The vertical singlet–triplet gap of HSeP, by partitioning

HSeP lies in the yz plane, with z pointing from Se to P and H on the +y side. It has Se–H = 1.48 Å, Se–P = 2.25 Å and ∠HSeP = 95°. Ĥ is the Coulomb Hamiltonian of 12 electrons (38 more are frozen) in 9 orbitals: 15a′² 16a′² 17a′² 18a′² 6a″² 19a′¹ 7a″¹ of Hartree–Fock (ROHF) in cc-pVDZ, and the 2 virtual combinations closest to the STO-3G space. Its rounded integrals define a finite-basis problem, not the continuum one. Energies are in mEh, with totals counted from E(ROHF) = −2741.116 Eh. The spin-averaged Fock levels are 15a′ −946 (73% on Se), 16a′ −714 (72% on P), 17a′ −519 (59% on Se), 18a′ −413 (56% on Se), 6a″ −383 (93% on Se), 19a′ −167 (98% on P), 7a″ −146 (93% on P), 20a′ 230 (56% on P) and 21a′ 334. Percentages are uncertified weights of orbitals on atoms and, below, of vectors in excitations i → a of the ROHF determinant (only the largest are listed). The active orbitals are then relaxed to minimize the mean energy of the two states below (CASSCF), and keep their names.

Bound G = E(triplet) − E(singlet) between the lowest states of each spin in these orbitals (labels in Cs), from growing sets of perturbatively selected configurations. Bounds are rounded outwards. Widths are taken from the printed bounds; other table entries, intermediate steps and diagnostics use unrounded values.

As an exception, the bounds on G come from the printed bounds on the two energies. The Ritz bound U is rounded up.

Each set starts from the heaviest configuration in its spin's lowest state, as found by an untimed diagonalization. The kept configurations give a Ritz bound U, with residual r. Replacing Ĥ's block among the others by anything smaller gives a lower bound, as a small Schur complement. Two choices are a flat floor q, and a scaled diagonal U + κ(D − U), with D each configuration's mean energy. The best q and κ are found from that whole block, and proved by Cholesky factorizations. For small r, the scaled bound is usually about U − e₂/κ, where e₂ = Σr²/(D − U) is the second-order correction.

The singlet (1316 ¹A′ states) starts from 7a″ → 19a′. Left outside is a state that is 93% 19a′ → 7a″, too low for a useful κ. With a residual norm of 235.15 and q = 39, the flat bound is 42.12 − √(3.12² + 235.15²) ≈ −193.1.
kept | ms | U | ‖r‖ | q | flat bound | e₂ | κ | scaled bound | state that limits κ
1 | 340 | 45.3 | 235 | 39 | −193.1 | – | – | – | 93% 19a′ → 7a″
6 | 660 | 17.9 | 199 | 149 | −134.7 | 35.6 | 0.43 | −58.1 | 36% 7a″ → 20a′
24 | 630 | −2.9 | 147 | 150 | −118.7 | 17.1 | 0.46 | −40.1 | 36% 7a″ → 20a′
88 | 670 | −17.2 | 75.5 | 153 | −69.4 | 3.70 | 0.49 | −26.0 | 72% 18a′ → 7a″
244 | 710 | −20.3 | 42.3 | 453 | −24.9 | 0.988 | 0.60 | −22.2 | 24% 19a′ 7a″ → 20a′ 21a′
593 | 1400 | −21.22 | 16.6 | 512 | −21.82 | 0.130 | 0.69 | −21.43 | 15% 16a′ 18a′ 19a′ 7a″ → 20a′² 21a′²
With 244 kept, the scaled bound is 0.84 under the uncertified −21.361, and the flat one 3.5. Plain U − e₂ is no bound: with 6 kept it gives −17.7, above that −21.361.

The triplet (1722 ³A″ states) starts from ROHF's occupations. Its largest second-order terms are 9.25 (18a′² → 20a′²), 9.21 (17a′² → 21a′²) and 4.82 (18a′ 6a″ → 7a″ 20a′). With a residual norm of 210.91 and q = 95, the flat bound is 48.57 − √(46.43² + 210.91²) ≈ −167.4.
kept | ms | U | ‖r‖ | q | flat bound | e₂ | κ | scaled bound | state that limits κ
1 | 1600 | 2.2 | 211 | 95 | −167.4 | 45.6 | 0.36 | −94.9 | 60% 6a″ → 7a″
6 | 1500 | −19.0 | 157 | 95 | −131.2 | 22.4 | 0.41 | −68.5 | 70% 18a′ → 19a′
35 | 1600 | −28.8 | 127 | 97 | −113.0 | 13.1 | 0.43 | −58.2 | 67% 18a′ → 19a′
105 | 1400 | −37.3 | 77.0 | 99 | −91.7 | 4.47 | 0.46 | −48.0 | 66% 18a′ → 19a′
306 | 1700 | −41.4 | 32.6 | 235 | −52.3 | 0.614 | 0.58 | −42.7 | 22% 6a″ 7a″ → 19a′ 20a′
775 | 2800 | −42.00 | 12.3 | 258 | −42.64 | 0.0765 | 0.64 | −42.14 | 39% 6a″ 7a″ → 19a′ 20a′
With 306 kept, the scaled bound is 0.61 under the uncertified −42.087, and the flat one 10. Plain U − e₂ is no bound: with 6 kept it gives −41.4, above that −42.087. Ignoring the signs outside the kept 306, as Gershgorin's discs do, would cut κ from 0.58 to −0.50.

Factorizations show that no other symmetry of either spin in this space falls below its bound. Row by row, with the better lower bound, G lies in [−140.2, 195.3], [−86.4, 39.1], [−55.3, 11.3], [−30.8, −11.3], [−22.4, −19.2] and [−20.92, −20.57]. The last is [−0.5693, −0.5597] eV, with a width of 1.7% of the uncertified |G| = 20.73 mEh. In this space the triplet is lower, as row 4 is the first to show.

Varying ∠HSeP, with new orbitals and about 45% kept:
∠HSeP | singlet | energy | triplet | energy | G
90° | ¹A′, 85% 7a″ → 19a′ | [−18.71, −18.52] | ³A″, 94% ROHF's occupations | [−41.56, −41.43] | [−23.04, −22.72]
95° | ¹A′, 85% 7a″ → 19a′ | [−21.43, −21.22] | ³A″, 94% ROHF's occupations | [−42.14, −42.00] | [−20.92, −20.57]
110° | ¹A′, 84% 7a″ → 19a′ | [−22.26, −22.00] | ³A″, 94% ROHF's occupations | [−38.15, −37.97] | [−16.15, −15.71]
130° | ¹A′, 81% 7a″ → 19a′ | [−7.49, −7.10] | ³A″, 93% ROHF's occupations | [−21.43, −21.15] | [−14.33, −13.66]
150° | ¹A′, 77% 7a″ → 19a′ | [22.01, 22.48] | ³A″, 91% ROHF's occupations | [4.39, 4.75] | [−18.09, −17.26]
170° | ¹A′, 68% 7a″ → 19a′ | [60.56, 61.04] | ³A″, 86% ROHF's occupations | [33.51, 33.94] | [−27.53, −26.62]

So G is higher at 130° than at any other value shown.